Weighted clusters for the spin-1 Heisenberg model on the line graph of the hyperkagome lattice, J = (1, 1, 1)

Spins 1 sit on the infinite line graph of the hyperkagome lattice (a site on each of its bonds, with two sites joined if those bonds meet). Its 3D cell has twelve sites (A1 to A12), and A7(0,0,−1) is A7 shifted by (0,0,−1) cells. Each cell's 36 bonds form three symmetry classes:
class 1, J₁ = 1: A1–A2, A1–A4, A2–A4, A3–A6, A3–A8, A5–A9, A5–A11, A6–A8, A7–A10, A7–A12, A9–A11, A10–A12 (making triangles)
class 2, J₂ = 1: A1–A3, A1–A7(0,0,−1), A2–A8, A2–A11, A3–A7, A4–A5, A4–A12(0,0,−1), A5–A12(0,−1,−1), A6–A9(−1,0,0), A6–A10, A8–A11(−1,0,0), A9–A10(0,−1,−1) (making chains)
class 3, J₃ = 1: A1–A8, A1–A12(0,0,−1), A2–A3, A2–A5, A3–A10, A4–A7(0,0,−1), A4–A11, A5–A10(0,−1,−1), A6–A7, A6–A11(−1,0,0), A8–A9(−1,0,0), A9–A12(0,−1,−1) (making chains)
H = Σ J Sᵢ·Sⱼ counts each bond once, with ħ = 1. Bound the ground-state energy per site, e.

Bounds are rounded outwards (lower ones down, upper ones up), and a tiny safety margin can shift even round values. Gaps and percentages come from the printed numbers.

Let c₁, c₂, c₃ be the means of ⟨S·S⟩ over each class. Then e = c₁ + c₂ + c₃. Adding angular momenta shows 2c₁ + 2c₂ + 2c₃ ≥ −4 on a tetrahedron (A1, A2, A3, A8). Multiplying by 0.5 gives e ≥ −2.0000.

Any state bounds e from above. These repeat a unit along the given cell vectors, perhaps with commuting or disjoint gates on top, so that interval arithmetic can evaluate them on the infinite lattice.
optimized unit | repeated by | e ≤
twelve unentangled spins | (1,0,0) (0,1,0) (0,0,1) | −1 + 10⁻⁶
twelve spins with 36 commuting gates exp(−iθSᶻSᶻ), one a bond, in local axes | (1,0,0) (0,1,0) (0,0,1) | −1.3401
two 10-site and one 4-site cluster | (1,1,2) (1,0,0) (0,1,0) | −1.3364
two 10-site and one 4-site cluster joined by seven 3-site gates | (1,1,2) (1,0,0) (0,1,0) | −1.4244

For Anderson's cluster bound, spread one cell's total couplings, 12 for c₁, 12 for c₂ and 12 for c₃, over the matching terms in a cluster, to make an operator W. Averaged over its symmetry copies, ⟨W⟩ = 12e in the ground state, so e ≥ λ/12 for its lowest eigenvalue λ. The weights can be tuned, and other terms added with weights that cancel over equivalent places, since neither changes that average. These are six of 43 clusters tried with tuned weights, each the best trade-off of bound and simplicity in its size range, except V, picked as a weaker contrast:
I, a tetrahedron: A1, A2, A3, A8
II, A1 with two of its six neighbours and two further sites: A1, A2, A4, A5, A11
III, A1 with its six neighbours: A1, A2, A4, A8, A12(0,0,−1), A3, A7(0,0,−1)
IV, a tetrahedron with four of its ten neighbours: A1, A2, A3, A8, A4, A5, A11, A12(0,0,−1)
V, a tetrahedron with four of its ten neighbours: A1, A2, A3, A8, A7, A11, A7(0,0,−1), A11(−1,0,0)
VI, a class-1 triangle with its six neighbours: A1, A2, A4, A3, A5, A8, A11, A7(0,0,−1), A12(0,0,−1)

The table has certified lower bounds on e, with the number of free weights in brackets. The gap is from a row's best bound to the best trial state's energy, relative to that energy's magnitude, 1.4244.
cluster | sites | bonds by class | equal weights | tuned weights | added pair terms | added four-site terms | gap | seconds
I | 4 | 2+2+2 | −2.0001 | none free | none free | none free | 40% | <0.1
II | 5 | 4+2+2 | −2.8714 | −2.0001 (2) | −2.0001 (4) | none free | 40% | 0.1
III | 7 | 5+4+4 | −1.9334 | −1.6667 (4) | −1.6664 (10) | −1.6655 (16) | 17% | 0.2
IV | 8 | 5+5+5 | −1.8274 | −1.6664 (12) | −1.6605 (42) | −1.6441 (180) | 15% | 16
V | 8 | 2+6+2 | −3.1649 | −2.0001 (1) | −2.0001 (2) | none free | 40% | 0.5
VI | 9 | 6+6+6 | −1.6895 | −1.6185 (1) | −1.6171 (2) | not run | 14% | 2
On VI, tuned weights close 27% of the gap from −1.6895 and added pair terms 0.53%. The 7 sites of III beat the 8 of V by 0.3346.

Number the sites of VI from 1 to 9. Each row's terms share its weight evenly.
for | terms | equal weight | mean in a ground state of that W | tuned weight
c₁ | 1–2, 1–3, 2–3 | 6 | −0.452 | 7.4
c₁ | 4–6, 5–7, 8–9 | 6 | −1.333 | 4.6
c₂ | 1–4, 1–8, 2–6, 2–7, 3–5, 3–9 | 12 | −0.398 | 12
c₃ | 1–6, 1–9, 2–4, 2–5, 3–7, 3–8 | 12 | −0.398 | 12
Equal weights let c₁ be −1.333 on 4–6 but −0.452 on the equivalent 1–2. Tuning gives these two terms the weights 1.5 and 2.5, and both means become −0.186 in a mixture of the tuned W's lowest states. For total Sᶻ = 0, 1, 2, 3, 4, W's lowest levels are −19.4266, −19.4266, −19.4084, −19.4084, −16.9754, and no other sector goes below the least of them. With these rounded weights, interval Cholesky factorization proves W ≥ −19.4266, so e ≥ −1.6189. The table's −1.6185 comes from a separate certificate, with the weights tuned to seven decimals.

That optimum still tells apart operators that the lattice makes equivalent. Added terms equalize the set below.
added terms | mean beforehand | weight
(S·S)² on 1–2, 1–3, 2–3 | 1.476 | −0.07
(S·S)² on 4–6, 5–7, 8–9 | 1.712 | 0.07
The four earlier weights are now 7.38, 4.62, 12, 12. With this rounding, W ≥ −19.4055, so e ≥ −1.6172, a gain of 0.0017. The table's −1.6171 comes from a separate certificate, with the weights tuned to seven decimals.

The best lower bound is the table's entry for VI with added pair terms, whose certificate isn't printed. So −1.6171 ≤ e ≤ −1.4244, which is 0.4244 to 0.6171 below the unentangled state's −1. Diagonalizing 12 sites with periods (1,0,0) (0,1,0) (0,0,1) gives an uncertified −1.5861.
uncertified mean | optimum of cluster VI | best trial state | difference × coefficient in e
c₁ | −0.1767 | −0.4890 | −0.3123
c₂ | −0.7201 | −0.5256 | 0.1945
c₃ | −0.7201 | −0.4097 | 0.3104
The last column adds up to 0.1926, which differs from cluster VI's gap of 0.1927 owing to rounding.

Retuning cluster IV, without added terms, at other values of J₃ gives these bounds, beside its uncertified means:
J₃ | e ≥ | c₁ | c₂ | c₃
0.25 | −1.8902 | −0.64 | −1.37 | 0.48
0.5 | −1.7731 | −0.63 | −1.37 | 0.45
0.75 | −1.6786 | −0.57 | −1.32 | 0.29
1.25 | −1.9703 | −0.11 | −0.15 | −1.36
1.5 | −2.3205 | −0.09 | −0.09 | −1.43
2 | −3.0464 | −0.06 | −0.05 | −1.47
Used as a trial state at another J₃, the original ground state has energy e + (c₃)(J₃ − 1), which can't be below that row's bound. Since e ≤ −1.4244, J₃ = 2 gives c₃ ≥ (−3.0464 + 1.4244)/1 ≥ −1.622 and J₃ = 0.25 gives c₃ ≤ (−1.8902 + 1.4244)/(−0.75) ≤ 0.622.